Which empty orbitals to use in a restricted T2′ condition

Example 1: trans-diazene with its N3–H4 bond stretched to 1.45 Å, in 6-31G*

trans-diazene (H₂N₂, SMILES [H]/N=N/[H], with its heavy atoms numbered from the left), with its N3–H4 bond stretched from 1.04 to 1.45 Å. Its nuclei are fixed at these points, in Å:
H1 −0.613 −1.253 0
N2 0.189 −0.597 0
N3 −0.229 0.564 0
H4 0.894 1.483 0
We keep 12 electrons in 30 localized RHF/6-31G* orbitals, and freeze 4 core electrons. Filled in Hartree–Fock: 1 = σ(H1–N2), 2 = sp(N2), 3 = σ(N2–N3), 4 = πz(N2–N3), 5 = sp(N3), 6 = σ(N3–H4). Empty: 7 = σ*(H1–N2), 8 = σ*(N2–N3), 9 = πz*(N2–N3), 10 = σ*(N3–H4). Outer (empty, and beyond the valence shells): 11 = s on H1; 12–20 = s, px, py, pz, dxy, dyz, dz², dxz, dx²−y² on N2; 21–29 = s, px, py, pz, dxy, dyz, dz², dxz, dx²−y² on N3; 30 = s on H4.

H is the Hamiltonian in these orbitals, defined by its integrals rounded to doubles, and E₀ is its lowest singlet energy, in this finite basis and not the continuum. Energies are in millihartree, measured from the Hartree–Fock energy, rounded to −109.92366 hartree. Hartree–Fock means the solution that our iterations reach, which need not be the lowest. Bounds are proved, rounding errors included, and other numbers are only computed. The bounds are rounded outwards, and the windows between them come from the printed numbers. A solve can stop short of its optimum, usually by under 0.1 millihartree, so two solves of the same program can differ slightly.

A lower bound L comes from a semidefinite program that writes H − L as a sum of squares, plus terms that vanish at this electron number and spin. The P, Q and G conditions supply the squares O†O in which O is a sum of terms a_p a_q (P), of terms a†_p a†_q (Q), or of terms a†_p a_q and a constant (G). The T2′ condition supplies (C + u)†(C + u) + (C + v)(C + v)†, whose three-body parts cancel. Here C is a sum of cubic terms a†_p a_q a_r, and u and v are sums of single annihilators. We use the doublet part of T2′, in which C has spin ½ and is a sum of terms E_pq a_r, where E_pq = a†_p↑ a_q↑ + a†_p↓ a_q↓. The dual program minimizes the energy over one- and two-electron density matrices that give the vanishing terms a zero mean and no allowed square a negative one. No real state need have these relaxed density matrices. A square's mean is a quadratic form in its coefficients, so each condition says that this form's matrix has no negative eigenvalue. To write it, we normal-order the terms with respect to Hartree–Fock, and count distinct products of spin-orbital operators as orthonormal.

An upper bound comes from a trial state, for which we try two or more choices of orbitals and starting point, suggested by a rough solve with T2′, and keep the most promising. Apart from the bound, we compute the state's second-order perturbation correction, from a random sample of its terms if there are too many to sum.

A selected-CI trial state of about 1 million determinants in localized orbitals gives E₀ ≤ −365.6, and second-order perturbation theory would lower its energy by 4.2. P, Q and G give E₀ ≥ −473.4, so the window between the bounds is 107.8 wide.

The whole T2′ matrix has rows for 30³ = 27000 index triples pqr. To keep it small, we allow only the triples with all three indices among the 6 occupied orbitals and k of the 24 empty ones, with any u and v. Rotating the empty orbitals among themselves changes neither E₀ nor the bound from P, Q and G, but it does change this restricted bound. So we compare several ways to choose and order them. For each we list the first few by their main components, with their Fock energies and their occupations in the trial state, which has 0.353 electrons in all the empty orbitals. Then for each k we give the share of those electrons that the k orbitals hold, from their unrounded occupations, and the lowest and fifth-lowest eigenvalues of the restricted matrix at the relaxed density matrices of P, Q and G. These are in thousandths. A negative eigenvalue is a violation, and any above −0.05 is shown as 0.

Canonical orbitals diagonalize the spin-averaged Fock matrix, lowest first.
number | main components | Fock energy | occupation
1 | 0.97 πz*(N2–N3) | 133 | 0.090
2 | 0.91 σ*(N3–H4) − 0.29 outer s(H4) | 138 | 0.093
3 | 0.78 σ*(H1–N2) + 0.53 outer s(H1) | 245 | 0.017
4 | 0.73 σ*(N2–N3) + 0.45 outer py(N2) + 0.37 outer py(N3) | 536 | 0.018
5 | 0.64 outer py(N3) − 0.60 outer py(N2) | 837 | 0.007
6 | 0.70 outer pz(N3) + 0.69 outer pz(N2) | 893 | 0.009
7 | 0.74 outer s(H4) + 0.39 outer px(N2) − 0.37 outer px(N3) | 897 | 0.015
Restricted to the first k of these:
k | triples | share of the electrons | lowest eigenvalue | fifth | E₀ ≥ | gain
3 | 729 | 57% | −13.7 | −8.6 | −470.7 | 2.7
7 | 2197 | 71% | −22.0 | −13.0 | −465.0 | 8.4
12 | 5832 | 88% | −28.3 | −19.0 | −448.2 | 25.2
15 | 9261 | 92% | −29.7 | −22.9 | −433.9 | 39.5
19 | 15625 | 97% | −33.3 | −26.4 | −406.2 | 67.2

Exchange orbitals diagonalize the exchange operator of the occupied orbitals that aren't frozen, largest first.
number | main components | Fock energy | occupation
1 | 0.97 πz*(N2–N3) | 328 | 0.095
2 | 0.96 σ*(N2–N3) | 883 | 0.033
3 | 0.84 σ*(N3–H4) − 0.29 outer dxy(N3) | 625 | 0.083
4 | 0.77 σ*(H1–N2) + 0.40 outer dxy(N2) − 0.27 σ*(N3–H4) | 1000 | 0.025
5 | 0.71 outer dx²−y²(N2) + 0.47 outer dxy(N3) + 0.27 σ*(N3–H4) | 1679 | 0.015
6 | 0.62 outer dx²−y²(N3) + 0.46 outer dxy(N2) − 0.33 σ*(H1–N2) | 1814 | 0.009
7 | 0.65 outer dyz(N2) − 0.63 outer dyz(N3) + 0.32 outer dxz(N3) | 1742 | 0.006
Restricted to the first k of these:
k | triples | share of the electrons | lowest eigenvalue | fifth | E₀ ≥ | gain
3 | 729 | 60% | −11.9 | −8.9 | −469.1 | 4.3
7 | 2197 | 76% | −18.9 | −14.2 | −456.0 | 17.4
12 | 5832 | 84% | −22.9 | −18.5 | −432.5 | 40.9
15 | 9261 | 90% | −26.4 | −21.0 | −416.8 | 56.6
19 | 15625 | 95% | −29.6 | −23.9 | −392.7 | 80.7

MP2 natural orbitals diagonalize the density matrix of MP2's double excitations, most occupied first.
number | main components | Fock energy | occupation
1 | 0.99 πz*(N2–N3) | 235 | 0.098
2 | 0.98 σ*(N3–H4) | 301 | 0.105
3 | 0.96 σ*(N2–N3) | 854 | 0.032
4 | 0.93 σ*(H1–N2) − 0.33 outer px(N2) | 637 | 0.029
5 | 0.55 outer px(N3) + 0.44 outer px(N2) − 0.44 outer s(N3) | 1069 | 0.013
6 | 0.51 outer s(N2) + 0.51 outer px(N2) + 0.45 outer s(N3) | 983 | 0.012
7 | 0.65 outer pz(N2) + 0.63 outer pz(N3) + 0.30 outer dyz(N3) | 963 | 0.008
Restricted to the first k of these:
k | triples | share of the electrons | lowest eigenvalue | fifth | E₀ ≥ | gain
3 | 729 | 67% | −16.1 | −10.6 | −467.9 | 5.5
7 | 2197 | 84% | −24.5 | −16.0 | −456.8 | 16.6
12 | 5832 | 93% | −28.9 | −22.8 | −430.0 | 43.4
15 | 9261 | 96% | −31.5 | −25.2 | −412.0 | 61.4
19 | 15625 | 98% | −33.4 | −28.0 | −388.6 | 84.8

The trial state's natural orbitals diagonalize its density matrix, most occupied first.
number | main components | Fock energy | occupation
1 | 0.99 σ*(N3–H4) | 235 | 0.108
2 | πz*(N2–N3) | 212 | 0.099
3 | 0.96 σ*(N2–N3) | 823 | 0.032
4 | 0.95 σ*(H1–N2) | 633 | 0.028
5 | 0.70 outer px(N2) + 0.48 outer s(N2) + 0.35 outer px(N3) | 1010 | 0.013
6 | 0.64 outer s(N3) − 0.53 outer px(N3) + 0.35 outer py(N3) | 995 | 0.012
7 | 0.72 outer pz(N2) + 0.69 outer pz(N3) | 914 | 0.009
Restricted to the first k of these:
k | triples | share of the electrons | lowest eigenvalue | fifth | E₀ ≥ | gain
3 | 729 | 68% | −19.1 | −12.1 | −467.3 | 6.1
7 | 2197 | 85% | −25.8 | −16.5 | −456.4 | 17.0
12 | 5832 | 93% | −29.9 | −23.2 | −430.1 | 43.3
15 | 9261 | 96% | −32.2 | −25.4 | −411.7 | 61.7
19 | 15625 | 99% | −33.9 | −28.4 | −387.9 | 85.5

Excess orbitals diagonalize the relaxed density matrix of P, Q and G minus the trial state's, largest first.
number | main components | Fock energy | occupation
1 | πz*(N2–N3) | 163 | 0.097
2 | 0.97 σ*(N3–H4) | 185 | 0.105
3 | 0.96 σ*(H1–N2) | 470 | 0.026
4 | 0.98 σ*(N2–N3) | 737 | 0.031
5 | 0.44 outer py(N3) − 0.43 outer py(N2) − 0.36 outer s(N2) | 992 | 0.007
6 | 0.69 outer pz(N2) + 0.67 outer pz(N3) | 903 | 0.009
7 | 0.46 outer s(H1) + 0.39 outer s(N3) − 0.39 outer dxy(N2) | 1048 | 0.010
Restricted to the first k of these:
k | triples | share of the electrons | lowest eigenvalue | fifth | E₀ ≥ | gain
3 | 729 | 65% | −19.8 | −12.0 | −468.4 | 5.0
7 | 2197 | 81% | −25.7 | −17.1 | −456.8 | 16.6
12 | 5832 | 91% | −29.7 | −22.9 | −432.2 | 41.2
15 | 9261 | 95% | −31.5 | −25.1 | −415.8 | 57.6
19 | 15625 | 98% | −33.3 | −27.9 | −395.5 | 77.9

All triples give E₀ ≥ −373.7, a window of 8.1, which is a gain of 99.7. As shares of that gain:
k | share of the triples | best orbitals | worst
3 | 2.7% | the trial state's natural, 6.1% | canonical, 2.7%
7 | 8.1% | exchange, 17% | canonical, 8.4%
12 | 22% | MP2 natural, 44% | canonical, 25%
15 | 34% | the trial state's natural, 62% | canonical, 40%
19 | 58% | the trial state's natural, 86% | canonical, 67%

Example 2: nitrosamine with its N2–O bond stretched to 1.90 Å, in 6-31G

The definitions and methods carry over from above, with every symbol now referring to this example.

Nitrosamine (H₂N₂O, SMILES NN=O, with its heavy atoms numbered from the left), with its N2–O bond stretched from 1.22 to 1.90 Å. Its nuclei are fixed at these points, in Å:
N1 0.009 −1.198 0
N2 −0.617 −0.051 0
O 0.473 1.505 0
H4 1.029 −1.264 0
H5 −0.55 −2.036 0
We keep 18 electrons in 28 localized RHF/6-31G orbitals, and freeze 6 core electrons. Filled in Hartree–Fock: 1 = σ(N1–N2), 2 = πz(N1–N2), 3 = σ(N1–H4), 4 = σ(N1–H5), 5 = sp(N2), 6 = σ(N2–O), 7 = s(O), 8 = p(O), 9 = pz(O). Empty: 10 = σ*(N1–N2), 11 = πz*(N1–N2), 12 = σ*(N1–H4), 13 = σ*(N1–H5), 14 = σ*(N2–O). Outer (empty, and beyond the valence shells): 15–18 = s, px, py, pz on N1; 19–22 = s, px, py, pz on N2; 23–26 = s, px, py, pz on O; 27 = s on H4; 28 = s on H5.

Energies are in millihartree, measured from the Hartree–Fock energy, rounded to −184.61794 hartree.

A selected-CI trial state of about 500,000 determinants in localized orbitals gives E₀ ≤ −385.4, and second-order perturbation theory would lower its energy by 9.1. P, Q and G give E₀ ≥ −525.7, so the window between the bounds is 140.3 wide.

The whole T2′ matrix has rows for 28³ = 21952 index triples pqr. To keep it small, we allow only the triples with all three indices among the 9 occupied orbitals and k of the 19 empty ones, with any u and v. Rotating the empty orbitals among themselves changes neither E₀ nor the bound from P, Q and G, but it does change this restricted bound. So we compare several ways to choose and order them. For each we list the first few by their main components, with their Fock energies and their occupations in the trial state, which has 1.031 electrons in all the empty orbitals.

Canonical orbitals diagonalize the spin-averaged Fock matrix, lowest first.
number | main components | Fock energy | occupation
1 | 0.98 πz*(N1–N2) | 84 | 0.491
2 | 0.96 σ*(N2–O) | 149 | 0.330
3 | 0.63 σ*(N1–H5) + 0.57 σ*(N1–H4) − 0.36 outer s(H5) | 180 | 0.015
4 | 0.55 σ*(N1–H4) − 0.49 σ*(N1–H5) − 0.43 outer s(H4) | 259 | 0.031
5 | 0.82 σ*(N1–N2) + 0.42 outer py(N1) | 447 | 0.024
6 | 0.73 outer py(N1) − 0.35 outer py(N2) − 0.31 outer px(N1) | 863 | 0.009
7 | 0.92 outer pz(N1) + 0.37 outer pz(N2) | 870 | 0.013
Restricted to the first k of these:
k | triples | share of the electrons | lowest eigenvalue | fifth | E₀ ≥ | gain
2 | 1331 | 80% | −28.3 | −22.1 | −520.7 | 5.0
7 | 4096 | 89% | −40.6 | −27.2 | −501.3 | 24.4
9 | 5832 | 91% | −44.8 | −31.2 | −490.2 | 35.5
13 | 10648 | 95% | −55.0 | −40.2 | −462.6 | 63.1
16 | 15625 | 98% | −60.3 | −44.4 | −440.5 | 85.2

Localized orbitals are those listed above, valence before outer, and then by falling occupation in the trial state.
number | main components | Fock energy | occupation
1 | πz*(N1–N2) | 126 | 0.496
2 | σ*(N2–O) | 182 | 0.361
3 | σ*(N1–N2) | 617 | 0.034
4 | σ*(N1–H4) | 513 | 0.023
5 | σ*(N1–H5) | 521 | 0.021
6 | outer pz(N1) | 876 | 0.015
7 | outer px(O) | 1290 | 0.013
Restricted to the first k of these:
k | triples | share of the electrons | lowest eigenvalue | fifth | E₀ ≥ | gain
2 | 1331 | 83% | −33.0 | −24.8 | −518.9 | 6.8
7 | 4096 | 93% | −46.8 | −32.8 | −489.5 | 36.2
9 | 5832 | 95% | −50.3 | −34.6 | −477.5 | 48.2
13 | 10648 | 98% | −59.1 | −41.8 | −443.8 | 81.9
16 | 15625 | 99% | −64.0 | −46.4 | −423.1 | 102.6

Exchange orbitals diagonalize the exchange operator of the occupied orbitals that aren't frozen, largest first.
number | main components | Fock energy | occupation
1 | 0.96 σ*(N2–O) | 312 | 0.335
2 | 0.98 σ*(N1–N2) | 686 | 0.035
3 | 0.95 πz*(N1–N2) | 279 | 0.443
4 | 0.69 σ*(N1–H4) − 0.65 σ*(N1–H5) | 837 | 0.024
5 | 0.66 σ*(N1–H5) + 0.62 σ*(N1–H4) + 0.26 outer s(H5) | 831 | 0.020
6 | 0.79 outer px(O) − 0.56 outer py(O) | 1171 | 0.017
7 | 0.97 outer pz(O) | 1177 | 0.015
Restricted to the first k of these:
k | triples | share of the electrons | lowest eigenvalue | fifth | E₀ ≥ | gain
2 | 1331 | 36% | −20.3 | −9.3 | −520.3 | 5.4
7 | 4096 | 86% | −38.6 | −27.1 | −495.6 | 30.1
9 | 5832 | 89% | −43.2 | −29.4 | −478.3 | 47.4
13 | 10648 | 94% | −52.7 | −36.7 | −443.3 | 82.4
16 | 15625 | 96% | −59.5 | −40.0 | −423.7 | 102.0

MP2 natural orbitals diagonalize the density matrix of MP2's double excitations, most occupied first.
number | main components | Fock energy | occupation
1 | 0.97 πz*(N1–N2) | 201 | 0.465
2 | 0.95 σ*(N2–O) | 287 | 0.323
3 | 0.98 σ*(N1–N2) | 660 | 0.034
4 | 0.82 σ*(N1–H4) − 0.46 σ*(N1–H5) | 637 | 0.030
5 | 0.71 σ*(N1–H5) − 0.45 outer px(O) + 0.35 σ*(N1–H4) | 796 | 0.023
6 | 0.58 outer px(O) + 0.43 σ*(N1–H5) − 0.40 outer py(O) | 950 | 0.018
7 | 0.97 outer pz(O) | 1186 | 0.011
Restricted to the first k of these:
k | triples | share of the electrons | lowest eigenvalue | fifth | E₀ ≥ | gain
2 | 1331 | 76% | −24.2 | −14.9 | −521.5 | 4.2
7 | 4096 | 88% | −40.6 | −31.2 | −494.5 | 31.2
9 | 5832 | 93% | −48.0 | −35.2 | −477.7 | 48.0
13 | 10648 | 98% | −57.8 | −41.5 | −441.5 | 84.2
16 | 15625 | 99% | −62.7 | −46.2 | −420.4 | 105.3

All triples give E₀ ≥ −408.7, a window of 23.3, which is a gain of 117.0. As shares of that gain:
k | share of the triples | best orbitals | worst
2 | 6.1% | localized, 5.8% | MP2 natural, 3.6%
7 | 19% | localized, 31% | canonical, 21%
9 | 27% | localized, 41% | canonical, 30%
13 | 49% | MP2 natural, 72% | canonical, 54%
16 | 71% | MP2 natural, 90% | canonical, 73%

Example 3: hydroxylamine with its N–O–H5 angle at 180°, in 6-31G*

The definitions and methods carry over from above, with every symbol now referring to this example.

Hydroxylamine (H₃NO, SMILES NO), with its N–O–H5 angle set to 180°. Its nuclei are fixed at these points, in Å:
N −0.584 −0.457 0
O 0.469 0.514 0
H3 −0.421 −1.039 0.821
H4 −0.421 −1.039 −0.821
H5 1.179 1.169 0
We keep 14 electrons in 32 localized RHF/6-31G* orbitals, and freeze 4 core electrons. Filled in Hartree–Fock: 1 = sp(N), 2 = σ(N–O), 3 = σ(N–H3), 4 = σ(N–H4), 5 = pz(O), 6 = p(O), 7 = σ(O–H5). Empty: 8 = σ*(N–O), 9 = σ*(N–H3), 10 = σ*(N–H4), 11 = σ*(O–H5). Outer (empty, and beyond the valence shells): 12–20 = s, px, py, pz, dxy, dyz, dz², dxz, dx²−y² on N; 21–29 = s, px, py, pz, dxy, dyz, dz², dxz, dx²−y² on O; 30 = s on H3; 31 = s on H4; 32 = s on H5.

Energies are in millihartree, measured from the Hartree–Fock energy, rounded to −130.88289 hartree.

A selected-CI trial state of about 1 million determinants in localized orbitals gives E₀ ≤ −361.8, and second-order perturbation theory would lower its energy by 6.0. P, Q and G give E₀ ≥ −470.0, so the window between the bounds is 108.2 wide.

The whole T2′ matrix has rows for 32³ = 32768 index triples pqr. To keep it small, we allow only the triples with all three indices among the 7 occupied orbitals and k of the 25 empty ones, with any u and v. Rotating the empty orbitals among themselves changes neither E₀ nor the bound from P, Q and G, but it does change this restricted bound. So we compare several ways to choose and order them. For each we list the first few by their main components, with their Fock energies and their occupations in the trial state, which has 0.230 electrons in all the empty orbitals.

Canonical orbitals diagonalize the spin-averaged Fock matrix, lowest first.
number | main components | Fock energy | occupation
1 | 0.66 σ*(O–H5) − 0.56 σ*(N–O) − 0.26 outer s(H5) | 176 | 0.028
2 | 0.53 σ*(N–H4) + 0.53 σ*(N–H3) + 0.34 σ*(O–H5) | 234 | 0.013
3 | 0.56 σ*(N–H3) − 0.56 σ*(N–H4) − 0.40 outer s(H3) | 304 | 0.016
4 | 0.70 σ*(N–O) − 0.49 outer s(H5) + 0.32 σ*(O–H5) | 391 | 0.025
5 | 0.60 outer px(N) + 0.57 outer py(N) + 0.30 outer s(H5) | 834 | 0.009
6 | 0.64 outer pz(N) − 0.41 outer s(H4) + 0.41 outer s(H3) | 953 | 0.008
7 | 0.69 outer px(N) − 0.63 outer py(N) − 0.26 outer s(N) | 964 | 0.015
8 | 0.47 outer s(H3) + 0.47 outer s(H4) + 0.31 σ*(N–H3) | 1130 | 0.012
9 | 0.69 outer pz(N) − 0.37 σ*(N–H3) + 0.37 σ*(N–H4) | 1169 | 0.012
Restricted to the first k of these:
k | triples | share of the electrons | lowest eigenvalue | fifth | E₀ ≥ | gain
4 | 1331 | 36% | −6.8 | −4.2 | −468.1 | 1.9
9 | 4096 | 60% | −13.0 | −9.4 | −458.9 | 11.1
12 | 6859 | 78% | −17.8 | −12.4 | −448.6 | 21.4
16 | 12167 | 88% | −23.4 | −16.5 | −426.4 | 43.6
21 | 21952 | 96% | −28.2 | −18.9 | −400.2 | 69.8

Bare-core orbitals diagonalize the one-electron Hamiltonian in the field of just the nuclei and any frozen core, lowest first.
number | main components | Fock energy | occupation
1 | 0.96 σ*(N–O) | 686 | 0.043
2 | 0.84 σ*(O–H5) − 0.26 outer dxy(O) | 968 | 0.022
3 | 0.61 σ*(N–H3) − 0.61 σ*(N–H4) + 0.29 outer dyz(N) | 939 | 0.024
4 | 0.44 σ*(N–H4) + 0.44 σ*(N–H3) + 0.43 outer py(O) | 1039 | 0.019
5 | 0.77 outer pz(O) + 0.40 outer pz(N) | 1229 | 0.016
6 | 0.48 outer py(O) − 0.42 σ*(N–H4) − 0.42 σ*(N–H3) | 1152 | 0.019
7 | 0.63 outer s(O) + 0.45 outer py(N) − 0.37 outer px(O) | 1331 | 0.009
8 | 0.57 outer dxz(O) + 0.55 outer dyz(O) + 0.49 outer pz(O) | 1660 | 0.008
9 | 0.80 outer dx²−y²(O) − 0.34 outer dx²−y²(N) − 0.33 outer py(O) | 1688 | 0.008
Restricted to the first k of these:
k | triples | share of the electrons | lowest eigenvalue | fifth | E₀ ≥ | gain
4 | 1331 | 47% | −8.5 | −5.6 | −465.8 | 4.2
9 | 4096 | 74% | −18.3 | −11.5 | −446.0 | 24.0
12 | 6859 | 81% | −22.4 | −13.6 | −433.5 | 36.5
16 | 12167 | 93% | −27.1 | −17.4 | −406.1 | 63.9
21 | 21952 | 98% | −29.5 | −19.6 | −382.7 | 87.3

MP2 natural orbitals diagonalize the density matrix of MP2's double excitations, most occupied first.
number | main components | Fock energy | occupation
1 | 0.97 σ*(N–O) | 440 | 0.049
2 | 0.64 σ*(N–H3) − 0.64 σ*(N–H4) + 0.41 outer pz(O) | 776 | 0.027
3 | 0.81 σ*(O–H5) + 0.39 outer px(N) − 0.29 outer py(O) | 859 | 0.021
4 | 0.50 σ*(N–H3) + 0.50 σ*(N–H4) − 0.48 outer py(O) | 936 | 0.022
5 | 0.52 outer px(O) − 0.43 σ*(O–H5) − 0.41 outer py(O) | 992 | 0.020
6 | 0.86 outer pz(O) + 0.27 outer pz(N) + 0.26 σ*(N–H4) | 1125 | 0.018
7 | 0.57 outer px(N) − 0.43 outer s(N) + 0.37 σ*(N–H4) | 1030 | 0.014
8 | 0.55 outer dxz(O) − 0.49 outer dyz(N) + 0.46 outer dyz(O) | 1505 | 0.007
9 | 0.65 outer s(O) − 0.45 outer dxy(O) + 0.30 outer py(N) | 1331 | 0.007
Restricted to the first k of these:
k | triples | share of the electrons | lowest eigenvalue | fifth | E₀ ≥ | gain
4 | 1331 | 52% | −8.3 | −5.9 | −465.9 | 4.1
9 | 4096 | 80% | −18.4 | −12.4 | −445.9 | 24.1
12 | 6859 | 88% | −22.5 | −15.1 | −433.3 | 36.7
16 | 12167 | 95% | −27.2 | −18.2 | −406.3 | 63.7
21 | 21952 | 99% | −29.9 | −20.6 | −379.9 | 90.1

The trial state's natural orbitals diagonalize its density matrix, most occupied first.
number | main components | Fock energy | occupation
1 | 0.96 σ*(N–O) | 391 | 0.050
2 | 0.69 σ*(N–H3) − 0.69 σ*(N–H4) | 690 | 0.028
3 | 0.65 σ*(N–H4) + 0.65 σ*(N–H3) − 0.26 outer px(N) | 689 | 0.025
4 | 0.92 σ*(O–H5) | 842 | 0.021
5 | 0.64 outer py(O) − 0.62 outer px(O) − 0.31 outer px(N) | 1176 | 0.018
6 | 0.95 outer pz(O) | 1208 | 0.017
7 | 0.65 outer px(N) − 0.43 outer s(N) + 0.34 outer py(O) | 1077 | 0.013
8 | 0.55 outer dxz(O) − 0.52 outer dyz(N) + 0.41 outer dyz(O) | 1480 | 0.007
9 | 0.63 outer s(O) − 0.43 outer dxy(O) + 0.27 outer dz²(O) | 1354 | 0.007
Restricted to the first k of these:
k | triples | share of the electrons | lowest eigenvalue | fifth | E₀ ≥ | gain
4 | 1331 | 53% | −10.1 | −7.8 | −463.9 | 6.1
9 | 4096 | 80% | −18.4 | −12.5 | −446.2 | 23.8
12 | 6859 | 88% | −22.4 | −15.2 | −433.5 | 36.5
16 | 12167 | 95% | −27.3 | −18.3 | −406.3 | 63.7
21 | 21952 | 99% | −30.1 | −20.7 | −379.7 | 90.3

Excess orbitals diagonalize the relaxed density matrix of P, Q and G minus the trial state's, largest first.
number | main components | Fock energy | occupation
1 | 0.89 σ*(N–O) − 0.43 σ*(O–H5) | 276 | 0.047
2 | 0.69 σ*(N–H4) + 0.69 σ*(N–H3) | 464 | 0.022
3 | 0.68 σ*(N–H3) − 0.68 σ*(N–H4) | 540 | 0.025
4 | 0.88 σ*(O–H5) + 0.40 σ*(N–O) | 638 | 0.021
5 | 0.52 outer py(O) − 0.40 outer px(N) − 0.39 outer px(O) | 1203 | 0.014
6 | 0.70 outer pz(O) + 0.36 outer pz(N) + 0.35 outer dyz(N) | 1119 | 0.014
7 | 0.54 outer py(N) + 0.49 outer s(O) − 0.34 outer px(O) | 1132 | 0.010
8 | 0.63 outer dx²−y²(O) − 0.46 outer dx²−y²(N) + 0.30 outer px(O) | 1450 | 0.008
9 | 0.56 outer dyz(O) + 0.50 outer dxz(O) + 0.48 outer pz(O) | 1651 | 0.008
Restricted to the first k of these:
k | triples | share of the electrons | lowest eigenvalue | fifth | E₀ ≥ | gain
4 | 1331 | 50% | −10.6 | −7.8 | −464.1 | 5.9
9 | 4096 | 74% | −19.1 | −12.7 | −448.8 | 21.2
12 | 6859 | 84% | −22.6 | −15.9 | −435.8 | 34.2
16 | 12167 | 92% | −27.6 | −18.4 | −412.9 | 57.1
21 | 21952 | 97% | −30.0 | −20.2 | −390.1 | 79.9

All triples give E₀ ≥ −370.2, a window of 8.4, which is a gain of 99.8. As shares of that gain:
k | share of the triples | best orbitals | worst
4 | 4.1% | the trial state's natural, 6.1% | canonical, 1.9%
9 | 12% | MP2 natural, 24% | canonical, 11%
12 | 21% | MP2 natural, 37% | canonical, 21%
16 | 37% | bare-core, 64% | canonical, 44%
21 | 67% | the trial state's natural, 90% | canonical, 70%